Handy–Bessis bounds for the potential −1/r + 0.5r + 2r² (three dimensions, ℓ = 0)

A particle in three dimensions has H = ½p² + V(r), with V = −1/r + 0.5r + 2r² and ħ = m = 1. Its angular momentum is ℓ = 0. Bound the lowest level of this sector, E₀.

Bounds, including derived ones, are rounded outwards (lower ones down, upper ones up). Widths come from the printed numbers.

The reduced radial function u obeys −0.5u″ + Uu = Eu, with U = V, and vanishes at the origin like r. The lowest state has no node, so μₜ = ∫rᵗ Gu dr, with G = r, are the moments of a positive measure. For a test function Gh, (H − E)Gh = GR with
  R = −0.5h″ − r⁻¹h′ + (2r² + 0.5r − r⁻¹ − E)h.
At E = E₀, ∫GRu dr = 0. Taking h = rᵗ gives
  2μₜ₊₂ + 0.5μₜ₊₁ − Eμₜ − μₜ₋₁ − 0.5t(t + 1)μₜ₋₂ = 0
With μ₀ = 1, in terms of E, μ₁ and μ₋₁,
  μ₂ = 0.5E − 0.25μ₁ + 0.5μ₋₁
  μ₃ = (8 − 2E + μ₁ + 8Eμ₁ + 6μ₋₁)/16
  μ₄ = (88 + 2E + 16E² + 31μ₁ − 16Eμ₁ − 6μ₋₁ + 16Eμ₋₁)/64
  μ₅ = (−88 + 126E − 32E² + 705μ₁ + 24Eμ₁ + 64E²μ₁ + 70μ₋₁ + 32Eμ₋₁)/256

Their Hankel matrix must be positive, also when weighted by r⁻¹. For instance,
  μ₂ − μ₁² = 0.5E − 0.25μ₁ + 0.5μ₋₁ − μ₁² ≥ 0
  μ₁μ₃ − μ₂² = −0.25E² + 0.5μ₁ + 0.125Eμ₁ − 0.5Eμ₋₁ + 0.5Eμ₁² + 0.625μ₁μ₋₁ − 0.25μ₋₁² ≥ 0
Where that fails, some h has R > 0, which the integral above forbids at E₀. At E = 0.8,
  h = r² − 3r + 2.6
  h′ = 2r − 3
  h″ = 2
  R = 2r⁴ − 5.5r³ + 2.9r² + 2.7r − 2.08 + 0.4r⁻¹
R is positive for r > 0, with minimum 0.16 at r ≈ 0.365. As h > 0 too, the local energy E + R/h exceeds E, and E₀ > 0.8 (Barta).
At E = 2.3,
  h = r⁴ − 4r³ + 2r² + 9r − 9.4
  h′ = 4r³ − 12r² + 4r + 9
  h″ = 12r² − 24r + 4
  R = 2r⁶ − 7.5r⁵ − 0.3r⁴ + 27.2r³ − 24.9r² − 3.4r + 6.62 + 0.4r⁻¹
R is positive for r > 0, with minimum 0.081 at r ≈ 0.941. Here h changes sign at r ≈ 1.41. Kept only where h < 0, so that hR < 0, the test function is a trial state of energy below E, so E₀ < 2.3.
The table has the best bounds found as more moments are used, each with an exactly checked h. Diagonalization guides the search for E. The interval's width is relative to the first excitation energy in this sector, E₁ − E₀ ≈ 4.62.

moments up to | matrix size | E₀ | width | seconds
r² | 2 | none | — | 0.01
r⁴ | 3 | ≥ 1.0 | — | 0.03
r⁶ | 4 | [1.21, 2.05] | 0.18 | 0.03
r⁸ | 5 | [1.49, 1.596] | 0.023 | 0.04
r¹⁰ | 6 | [1.5525, 1.579] | 0.0057 | 0.05
r¹² | 7 | [1.5533, 1.5577] | 9.5×10⁻⁴ | 0.04
r¹⁴ | 8 | [1.55591, 1.55631] | 8.7×10⁻⁵ | 0.06
r¹⁶ | 9 | [1.556123, 1.55621] | 1.9×10⁻⁵ | 0.09
r²⁰ | 11 | [1.5561337, 1.5561351] | 3.0×10⁻⁷ | 0.1

With moments up to r⁸: without the matrix weighted by r⁻¹, only E₀ ≥ 1.42 is found. Any positive factor may multiply both the measure and the test function, which changes the recursion. With moments up to r⁸, and factors scaled to the diagonalized state's size:

factor | E₀ | width
exp(−r) | [1.547, 1.62] | 0.016
exp(−2r) | [1.525, 1.565] | 0.0087
exp(−6r) | [1.534, 1.61] | 0.016
exp(−0.6r²) | [1.5539, 1.562] | 0.0018
exp(−1.5r²) | ≤ 1.5572 | —
exp(−4r²) | ≤ 1.89 | —

With the factor exp(−0.6r²),
  R = −0.5h″ + (1.2r − r⁻¹)h′ + (1.28r² + 0.5r + 1.8 − r⁻¹ − E)h
  1.28μₜ₊₂ + 0.5μₜ₊₁ + [0.6(2t + 3) − E]μₜ − μₜ₋₁ − 0.5t(t + 1)μₜ₋₂ = 0
At E = 1.52,
  h = r⁴ − 10r³ + 70r² − 200r + 199.5
  h′ = 4r³ − 30r² + 140r − 200
  h″ = 12r² − 60r + 140
  R = 1.28r⁶ − 12.3r⁵ + 89.68r⁴ − 260.8r³ + 342.96r² − 206.25r + 45.86 + 0.5r⁻¹
R is positive for r > 0, with minimum 0.40 at r ≈ 0.723. Also h > 0, so E₀ > 1.52.
At E = 1.57,
  h = r⁴ − 36r² + 128r − 134.5
  h′ = 4r³ − 72r + 128
  h″ = 12r² − 72
  R = 1.28r⁶ + 0.5r⁵ − 41.05r⁴ + 144.84r³ − 212.84r² + 151.79r − 50.935 + 6.5r⁻¹
R is positive for r > 0, with minimum 0.084 at r ≈ 0.991. Here h changes sign at r ≈ 2.54, so E₀ < 1.57.

moments up to | E₀ with this factor | width | seconds
r² | none | — | 0.02
r⁴ | [1.32, 2.3] | 0.21 | 0.04
r⁶ | [1.533, 1.567] | 0.0074 | 0.05
r⁸ | [1.5539, 1.562] | 0.0018 | 0.05
r¹⁰ | [1.55604, 1.55638] | 7.4×10⁻⁵ | 0.06
r¹² | [1.556123, 1.556158] | 7.6×10⁻⁶ | 0.07
r¹⁴ | [1.5561337, 1.5561366] | 6.3×10⁻⁷ | 0.09
r¹⁶ | [1.55613437, 1.55613457] | 4.3×10⁻⁸ | 0.1

Perturbation theory about the Coulomb potential −2/r, whose lowest state is r exp(−2r), multiplies that state by 1 + h₁ + h₂ + …, with
  h₁ = (24r − 15r² − 8r³)/24
  h₂ = (4365r² − 1410r³ + 645r⁴ + 1488r⁵ + 320r⁶)/5760
Its partial sums, of the terms as rounded, compare with the best bounds on E₀ as follows.

order | energy term | sum | (sum − nearer bound)/(E₁ − E₀)
0 and 1 | 1.875 | 1.875 | 0.069
2 | −163/128 ≈ −1.273 | 0.602 | −0.21
3 | 31107/4096 ≈ 7.594 | 8.196 | 1.4
4 | ≈ −78.421 | −70.225 | −16

Let E* be the lowest level for ℓ = 1. With test functions r² exp(−0.6r²) h,
  R = −0.5h″ + (1.2r − 2r⁻¹)h′ + (1.28r² + 0.5r + 3 − r⁻¹ − E)h
  1.28μₜ₊₂ + 0.5μₜ₊₁ + [0.6(2t + 5) − E]μₜ − μₜ₋₁ − 0.5t(t + 3)μₜ₋₂ = 0
  μ₂ = (−150 + 50E − 25μ₁ + 50μ₋₁)/64
  μ₃ = (6950 − 1250E − 12815μ₁ + 3200Eμ₁ + 5150μ₋₁)/4096
  μ₄ = (3442250 − 1312750E + 160000E² + 957175μ₁ − 160000Eμ₁ − 992750μ₋₁ + 160000Eμ₋₁)/262144
At E = 4.27,
  h = r² − 5r + 6.6
  h′ = 2r − 5
  h″ = 2
  R = 1.28r⁴ − 5.9r³ + 7.078r² + 2.65r − 8.382 + 3.4r⁻¹
R is positive for r > 0, with minimum 0.021 at r ≈ 0.805. Also h > 0, so E* > 4.27.
At E = 4.4,
  h = r⁴ − 5.6r³ + 7.2r² + 11.24r − 24.61
  h′ = 4r³ − 16.8r² + 14.4r + 11.24
  h″ = 12r² − 33.6r + 14.4
  R = 1.28r⁶ − 6.668r⁵ + 9.816r⁴ + 4.6672r³ − 27.0808r² + 28.647r − 12.786 + 2.13r⁻¹
R is positive for r > 0, with minimum 0.0046 at r ≈ 1.04. Here h changes sign at r ≈ 2.49, so E* < 4.4.
Moments up to r¹⁶ put E* in [4.39283178, 4.39283183], and E* − E₀ in [2.83669721, 2.83669746].